The monomer–dimer gas on the quartz net with two types of bond

The infinite quartz net has sites A, B and C in each cell (r₁,r₂,r₃). With a bare letter meaning cell 0, the bonds of type 1 are the translates of A–B(−1,0,0), A–C(−1,0,−1) and B–C; those of type 2 are the translates of A–B, A–C(0,−1,−1) and B–C(0,−1,0). Dimers cover bonds, no two sharing a site, with activity z on type 1 and 2z on type 2, where z = 1. Bound the pressure p = lim (ln Z)/N per site.

Bounds are rounded outwards (lower ones down, upper ones up). Gaps and percentages come from the printed numbers.

By Heilmann–Lieb the matching polynomial's roots are real, with squares x ≤ 4×5 = 20, as a path continues along bonds of total weight at most 5. So p is the mean of g(x) = ½ ln(1 + x), whose derivatives alternate in sign. By Godsil, ⟨xᵏ⟩ counts closed walks of length 2k on the tree of self-avoiding paths, each outward step weighted by its activity over z.

From any site, the paths of 1, 2, … steps weigh 6, 26, 114, 498, 2178, and the closed walks of 2, 4, … steps 6, 6² + 2×5 + 2×2×4 = 62, 6³ + 2×6×26 + 2×5² + 2×2×4² + 114 = 756, then 10022 and 139836.
With three rings of 6 bonds per cell, of total weight 24, the mean first departs from that on the tree of all non-reversing paths at k = 6: 2020316 − 12×24/3 = 2020220.

For k = 0, 1, …, the moments mₖ = ⟨xᵏ⟩ begin 1, 6, 62, 756, 10022, 139836, 2020220, 29933448. The means of (20 − x)xᵏ begin 14, 58, 484, 5098, 60604, 776500.

A Gauss, Radau or Lobatto rule replaces the spectrum by a few weighted nodes with the same moments up to order K, fixing none, one or both ends of x's range as nodes. The others are the roots of a polynomial that is orthogonal under the weight which vanishes at those ends. The rule integrates a Hermite interpolant of g, whose remainder has one sign, so rules with a node at 0 give lower bounds and the others upper bounds.
K = 1: Lobatto gives (7/10) g(0) + (3/10) g(20), so p ≥ 0.456.
   Gauss gives g(6), so p ≤ 0.973.
K = 2: Radau gives (13/31) g(0) + (18/31) g(31/3), so p ≥ 0.704.
   Radau gives (98/111) g(29/7) + (13/111) g(20) ≈ 0.7229 + 0.1783, so p ≤ 0.902.
K = 3: Lobatto gives (853/2420) g(0) + 0.5963 g(242/29) + (173/3380) g(20) ≈ 0 + 0.666 + 0.078, so p ≥ 0.744.
   Gauss, from the roots of 13x² − 192x + 346, gives 0.6310 g((96 − √4718)/13) + 0.36897 g((96 + √4718)/13) ≈ 0.3571 + 0.4824, so p ≤ 0.840.
K = 4: Radau, from the roots of 173x² − 3315x + 12457, gives 0.26435 g(0) + 0.48564 g(5.133) + 0.25001 g(14.03) ≈ 0 + 0.440 + 0.339, so p ≥ 0.779.
   Radau, from the roots of 853x² − 10825x + 15357, gives 0.5589 g(1.627) + 0.4176 g(11.06) + 0.02351 g(20) ≈ 0.270 + 0.520 + 0.036, so p ≤ 0.826.
K = 5: Lobatto, from the roots of 5119x² − 87300x + 278561, gives 0.2359 g(0) + 0.4517 g(4.250) + 0.30134 g(12.804) + 0.01109 g(20) ≈ 0 + 0.3745 + 0.3955 + 0.0169, so p ≥ 0.786.
   Gauss, from the roots of 3293x³ − 77610x² + 451417x − 386190, gives 0.4431 g(1.030) + 0.3795 g(7.647) + 0.1774 g(14.89) ≈ 0.1569 + 0.4093 + 0.2453, so p ≤ 0.812.
K = 6: Radau, from the roots of 64365x³ − 1797629x² + 14201430x − 27757861, gives 0.1925 g(0) + 0.3749 g(2.923) + 0.3016 g(9.541) + 0.1310 g(15.46) ≈ 0 + 0.2562 + 0.3552 + 0.1835, so p ≥ 0.794.
   Radau, from the roots of 657025x³ − 14101031x² + 72505750x − 52139139, gives 0.4044 g(0.8559) + 0.3680 g(6.638) + 0.2223 g(13.97) + 0.005270 g(20) ≈ 0.125 + 0.374 + 0.301 + 0.008, so p ≤ 0.808.

Gaps are relative to the last row's midpoint, p ≈ 0.801, and some odd K are skipped.
K | p ≥ | p ≤ | gap/p
6 | 0.794 | 0.808 | 1.7%
7 | 0.7968 | 0.8041 | 0.91%
8 | 0.7991 | 0.8031 | 0.50%
10 | 0.8003 | 0.8016 | 0.16%
12 | 0.80072 | 0.80114 | 0.052%
14 | 0.80084 | 0.80099 | 0.019%
These rules and 14 exact moments took 0.7 s. The Mayer series begins 3 − 31/2 + 126 − 5011/4 ≈ −1139, with growing terms. Over a range of z, K = 8 gives:
z | p ≥ | p ≤
1/4 | 0.390583 | 0.390648
1/2 | 0.57631 | 0.57701
1 | 0.7991 | 0.8031
2 | 1.050 | 1.065
4 | 1.320 | 1.355
10 | 1.693 | 1.772

The covered share of the sites is ρ = ⟨zx/(1 + zx)⟩. Its derivatives in x alternate too, and the rules without the top node are Padé approximants. These are the first few.
ρ ≤ 6z/(1 + 6z) ≤ 0.8572
ρ ≥ 18z/(3 + 31z) ≥ 0.5294
ρ ≤ (78z + 346z²)/(13 + 192z + 346z²) ≤ 0.7696
ρ ≥ (1038z + 9164z²)/(173 + 3315z + 12457z²) ≥ 0.6398
ρ ≤ (19758z + 261494z² + 386190z³)/(3293 + 77610z + 451417z² + 386190z³) ≤ 0.7267
K = 14 gives 0.69573 ≤ ρ ≤ 0.69672. The Bethe approximation, which ignores rings, gives p ≈ 0.80083, and that lies 0.0012% of p below the lower bound.